A parabolic quantum dot with Dresselhaus coupling in a magnetic field

An electron in the continuum plane has H = ½π² + ½r² + 1.25(σ_xπ_x − σ_yπ_y) + ½σ_z, with π = p + 0.75(−y, x) for a field B = 1.5, Pauli matrices σ and ħ = m = e = 1. Enclose E, the lowest level with J = L_z − σ_z/2 = −5/2.

Bounds, including intermediate ones, are rounded outwards (lower ones down, upper ones up). Relative gaps and percentages come from the printed numbers.

The Fock–Darwin frequencies are Ω = √(1 + 0.5625) = 1.25 and Ω ± B/2 = 2 and 0.5. With n₊ and n₋ circular quanta, L_z = n₊ − n₋ and the energy is 1.25 + 2n₊ + ½n₋ + ½σ_z. The coupling raises n₊ while turning ↓ to ↑, with the squared element (1.25·2)²(n₊ + 1)/1.25 = 5(n₊ + 1), and raises n₋ while turning ↑ to ↓, with 0.3125(n₋ + 1). The sector is a chain with energies aᵢ and bonds bᵢ from i to i + 1:
i | n₊, n₋, spin | aᵢ | bᵢ²
0 | 0, 2, ↑ | 2.75 | 0.9375
1 | 0, 3, ↓ | 2.25 | 5
2 | 1, 3, ↑ | 5.25 | 1.25
3 | 1, 4, ↓ | 4.75 | 10
4 | 2, 4, ↑ | 7.75 | 1.5625
5 | 2, 5, ↓ | 7.25 | 15
6 | 3, 5, ↑ | 10.25 | 1.875
7 | 3, 6, ↓ | 9.75 | 20
8 | 4, 6, ↑ | 12.75 | 2.1875
9 | 4, 7, ↓ | 12.25 | 25

Read as a gauge field, the coupling costs 1.5625, and the diamagnetic inequality gives H ≥ 1 − 1.5625 − 0.5 = −1.0625. Completing a square on each mode instead leaves 1.25 − 0.5 − 2.5 for ↓ and 1.25 + 0.5 − 0.625 for ↑, so H ≥ −1.75.

Cutting the chain gives upper bounds. For lower bounds, Cauchy–Schwarz trades each bond b of the tail for shifts −w and −b²/w of its two sites. If the tail then stays above ε, there are at most as many levels below ε as negative pivots dᵢ = aᵢ − ε − bᵢ²/dᵢ₊₁.

Keep 4 sites, with w alternating between 2 and 0.34 from b₃ on. Site 4 becomes 7.75 − 0.34 − 10/2 ≥ 2.410, and site 5 becomes 7.25 − 2 − 1.5625/0.34 ≥ 0.654. Every two sites these rise by 0 and 1.6. At ε = 0.590:
  d₃ = 4.16 − 2 ≈ 2.16
  d₂ = 4.66 − 1.25/2.16 ≈ 4.0813
  d₁ = 1.66 − 5/4.0813 ≈ 0.4349
  d₀ = 2.16 − 0.9375/0.4349 ≈ 0.0043
With no negative pivots, E ≥ 0.590. The plain cut at ε = 0.643 has
  d₃ = 4.107
  d₂ = 4.607 − 1.25/4.107 ≈ 4.302642
  d₁ = 1.607 − 5/4.302642 ≈ 0.444923
  d₀ = 2.107 − 0.9375/0.444923 ≈ −0.00011
With one negative pivot, E ≤ 0.643.

Keep 8 sites, with w alternating between 2 and 0.23 from b₇ on. Site 8 becomes 12.75 − 0.23 − 20/2 ≥ 2.5200000, and site 9 becomes 12.25 − 2 − 2.1875/0.23 ≥ 0.7391304. Every two sites these rise by 0 and 1.1. At ε = 0.6123793:
  d₇ = 9.1376207 − 2 ≈ 7.13762
  d₆ = 9.6376207 − 1.875/7.13762 ≈ 9.374928
  d₅ = 6.6376207 − 15/9.374928 ≈ 5.0376084
  d₄ = 7.1376207 − 1.5625/5.0376084 ≈ 6.82745368
  d₃ = 4.1376207 − 10/6.82745368 ≈ 2.672945805
  d₂ = 4.6376207 − 1.25/2.672945805 ≈ 4.1699718619
  d₁ = 1.6376207 − 5/4.1699718619 ≈ 0.4385718417
  d₀ = 2.1376207 − 0.9375/0.4385718417 ≈ 0.00000056
With no negative pivots, E ≥ 0.6123793. The plain cut at ε = 0.6123836 has
  d₇ = 9.1376164
  d₆ = 9.6376164 − 1.875/9.1376164 ≈ 9.4324206555
  d₅ = 6.6376164 − 15/9.4324206555 ≈ 5.0473565348
  d₄ = 7.1376164 − 1.5625/5.0473565348 ≈ 6.82804841343
  d₃ = 4.1376164 − 10/6.82804841343 ≈ 2.67306908069
  d₂ = 4.6376164 − 1.25/2.67306908069 ≈ 4.169989128775
  d₁ = 1.6376164 − 5/4.169989128775 ≈ 0.438572506696
  d₀ = 2.1376164 − 0.9375/0.438572506696 ≈ −0.00000050
With one negative pivot, E ≤ 0.6123836.

In exact arithmetic, with gaps relative to the oscillator energy 1.25:
sites | first w | lower | upper | relative gap | seconds
1 | 2.9 | −0.2 | 2.8 | 2.4 | 0.03
2 | 2 | −0.1 | 1.6 | 1.4 | 0.04
3 | 0.58 | 0.59 | 0.70 | 0.088 | 0.04
4 | 2 | 0.590 | 0.643 | 0.042 | 0.04
5 | 0.34 | 0.6121 | 0.6144 | 0.0018 | 0.04
6 | 2 | 0.61219 | 0.61289 | 5.6e-4 | 0.04
8 | 2 | 0.6123793 | 0.6123836 | 3.4e-6 | 0.04
10 | 2 | 0.612380197 | 0.612380211 | 1.1e-8 | 0.04

The eigenstate's weights on sites 0 to 7 are about 0.1320, 0.6433, 0.1849, 0.0323, 0.0069, 4.3e-4, 7.3e-5 and 2.5e-6 (uncertified). They give ⟨σ_z⟩ ≈ −0.352. Second-order perturbation theory from site 1 gives 2.25 − 0.9375/0.5 − 5/3 ≈ −1.292, which is below the best lower bound by 152% of 1.25.

The lowest level at six values of J:
J | without the coupling | lower | upper
3/2 | 2.75 | 0.71400 | 0.71401
1/2 | 0.75 | −0.47460 | −0.47459
−1/2 | 1.25 | −0.13033 | −0.13032
−3/2 | 1.75 | 0.23408 | 0.23409
−5/2 | 2.25 | 0.61238 | 0.61239
−7/2 | 2.75 | 1.00098 | 1.00099
Of these, J = 1/2 is the lowest.